A one-dimensional cluster A₃BC with contact forces

The real line holds three bosons A of mass 1, one particle B of mass 2 and one particle C of mass 2. H = Σpᵢ²/2mᵢ + Σgᵢⱼδ(xᵢ − xⱼ) over ten pairs (ħ = 1), where g(AA) = 1, g(AB) = −1, g(AC) = −2 and g(BC) = −1. Is A₃BC stable, and where is the bottom E of its spectrum?

Decimal bounds, including those on the margin of stability, are rounded outwards (lower ones down, upper ones up). Percentages come from the printed bounds.

A pair of reduced mass μ has the cusp exp(−κ|x|), with κ = −μg: κ(AA) = −1 × 1/2 = −1/2, κ(AB) = 1 × 2/3 = 2/3, κ(AC) = 2 × 2/3 = 4/3 and κ(BC) = 1 × 1 = 1. So AB is bound at −½ × 2/3 × 1 = −1/3, AC is bound at −½ × 4/3 × 2 = −4/3 and BC is bound at −½ × 1 × 1 = −1/2.

Hall–Post: the internal kinetic energy is the sum of the pairs' relative ones with weights (mᵢ + mⱼ)/7, and each weight divides that pair's energy. Dropping the AA repulsion leaves E ≥ −3 × (1/3)/(3/7) − 3 × (4/3)/(3/7) − (1/2)/(4/7) = −301/24 ≥ −12.5417.

Barta: E is at least the least Hψ/ψ of any positive ψ. The product ψ of the ten cusps cancels every δ, and decays in each gap at the rate a = Σκ of the pairs spanning it. With vᵢ = −∂ᵢ ln ψ/mᵢ, the ten orderings up to reflection have
ordering | a | v | Hψ/ψ = −Σ½mv² | probability, rounded to sum to 1
AAABC | 1, 3, 6, 5 | −1, −2, −3, 1/2, 5/2 | −27/2 | 0.0224
AAACB | 1, 3, 6, 3 | −1, −2, −3, 3/2, 3/2 | −23/2 | 0.0373
AABAC | 1, 3, 10/3, 5 | −1, −2, −1/6, −5/3, 5/2 | −61/6 | 0.0403
AABCA | 1, 3, 10/3, 1 | −1, −2, −1/6, 7/6, 1 | −79/18 | 0.2015
AACAB | 1, 3, 8/3, 3 | −1, −2, 1/6, −1/3, 3/2 | −29/6 | 0.0839
AACBA | 1, 3, 8/3, 1 | −1, −2, 1/6, 5/6, 1 | −67/18 | 0.2519
ABAAC | 1, 8/3, 10/3, 5 | −1, −5/6, −2/3, −5/3, 5/2 | −163/18 | 0.0453
ABACA | 1, 8/3, 10/3, 1 | −1, −5/6, −2/3, 7/6, 1 | −59/18 | 0.2267
ACAAB | 1, 10/3, 8/3, 3 | −1, −7/6, 2/3, −1/3, 3/2 | −79/18 | 0.0756
BAAAC | 3, 8/3, 10/3, 5 | −3/2, 1/3, −2/3, −5/3, 5/2 | −61/6 | 0.0151
The least value, in AAABC, proves E ≥ −27/2 = −13.5000. The probabilities go as 1/Πa, and averaging with their unrounded values gives E ≤ −671/134 ≤ −5.0074.

The v need not be a gradient. Squaring ∂ᵢ + mᵢvᵢ proves E ≥ −max Σ½mv² whenever the separation speeds of two neighbours, before and after their exchange, add up to at least −2g: −2 for AA, 2 for AB, 4 for AC and 2 for BC. The optimum rounds to this, with v reversed and negated in mirror images.
ordering | v | Σ½mv²
AAABC | −0.19, −1.19, −2.19, 0.18, 1.61 | 5.74865
AAACB | −0.32, −1.32, −2.32, 0.7, 1.27 | 5.7165
AABAC | −0.66, −1.66, −0.39, −0.76, 1.92 | 5.7229
AABCA | −1.06, −2.06, −0.33, 0.82, 2.14 | 5.7547
AACAB | −1.11, −2.11, −0.33, 0.65, 1.61 | 5.75435
AACBA | −1.24, −2.24, −0.02, 0.83, 1.87 | 5.71535
ABAAC | −1.18, −0.8, −0.07, −1.07, 1.96 | 5.7527
ABACA | −1.6, −0.96, −0.69, 1.09, 2.06 | 5.74955
ACAAB | −1.86, −1.12, 1.1, 0.1, 1.46 | 5.7258
BAAAC | −1.09, 0.53, −0.47, −1.47, 1.79 | 5.72355
In AACBA, for instance, AA has 2 × (−1) = −2, AC has 2.22 + 1.78 = 4 with ACABA, CB has 0.85 + 1.15 = 2 with AABCA and BA has 1.04 + 0.96 = 2 with AACAB. Hence E ≥ −5.7547.

For an upper bound, let the rate in a gap depend freely on the two groups that it separates: a = 1.4 for A–A₂BC, 3 for B–A₃C, 4.4 for C–A₃B, 3.2 for A₂–ABC, 3.1 for AB–A₂C, 3.6 for AC–A₂B and 5.3 for BC–A₃.
ordering | probability, rounded to sum to 1 | v | Σ½mv² | contacts Σga
AAABC | 0.0389 | −1.4, −1.8, −2.1, 0.45, 2.2 | 9.848 | 1.4 + 3.2 − 5.3 − 4.4 = −5.1
AAACB | 0.0571 | −1.4, −1.8, −2.1, 1.15, 1.5 | 8.378 | 1.4 + 3.2 − 10.6 − 3 = −9
AABAC | 0.0573 | −1.4, −1.8, −0.2, −0.8, 2.2 | 7.800 | 1.4 − 3.2 − 3.6 − 8.8 = −14.2
AABCA | 0.1802 | −1.4, −1.8, −0.2, 1.1, 1.4 | 4.830 | 1.4 − 3.2 − 3.6 − 2.8 = −8.2
AACAB | 0.0977 | −1.4, −1.8, 0.05, 0.1, 1.5 | 4.858 | 1.4 − 6.4 − 6.2 − 3 = −14.2
AACBA | 0.2092 | −1.4, −1.8, 0.05, 0.85, 1.4 | 4.305 | 1.4 − 6.4 − 3.1 − 1.4 = −9.5
ABAAC | 0.0592 | −1.4, −0.85, −0.5, −0.8, 2.2 | 6.988 | −1.4 − 3.1 + 3.6 − 8.8 = −9.7
ABACA | 0.1860 | −1.4, −0.85, −0.5, 1.1, 1.4 | 4.018 | −1.4 − 3.1 − 7.2 − 2.8 = −14.5
ACAAB | 0.0868 | −1.4, −1.1, 0.5, 0.1, 1.5 | 4.570 | −2.8 − 7.2 + 3.1 − 3 = −9.9
BAAAC | 0.0276 | −1.5, −0.1, −0.5, −0.8, 2.2 | 7.540 | −3 + 3.1 + 3.6 − 8.8 = −5.1
The unrounded entries give E ≤ −5.3292, and sums of 3, 8 and 24 such functions, with identical particles told apart and then symmetrized, give −5.4221, −5.4518 and −5.4675 (2.5 s).

Against E ≤ −5.4675, relative gaps are 129% for Hall–Post, 147% for Barta and 4.9% for the unrounded v, whose bound is −5.7371 (60 ms). Dropping the AA repulsion lowers that to −7.859. Uncertified, the optimum's multipliers (and the trial state) give probability 0.167 (0.189) to AACBA, 0.138 (0.172) to ABACA and 0.156 (0.170) to AABCA, the trial state's three likeliest orderings, while ⟨δ⟩ is 0.47 (0.59) for AA, 1.05 (1.07) for AB, 1.35 (1.31) for AC and 1.66 (1.64) for BC.

The same bound on the fragments gives thresholds of at least −4.5103 for A + A₂BC, at least −2.8956 for B + A₃C, at least −2.7815 for A₂ + ABC, at least −2.5834 for AB + A₂C, at least −1.8693 for AC + A₂B, at least −0.6572 for C + A₃B and −1/2 for BC + A₃. So A₃BC is stable, by at least 0.9572, or about 18% of |E|.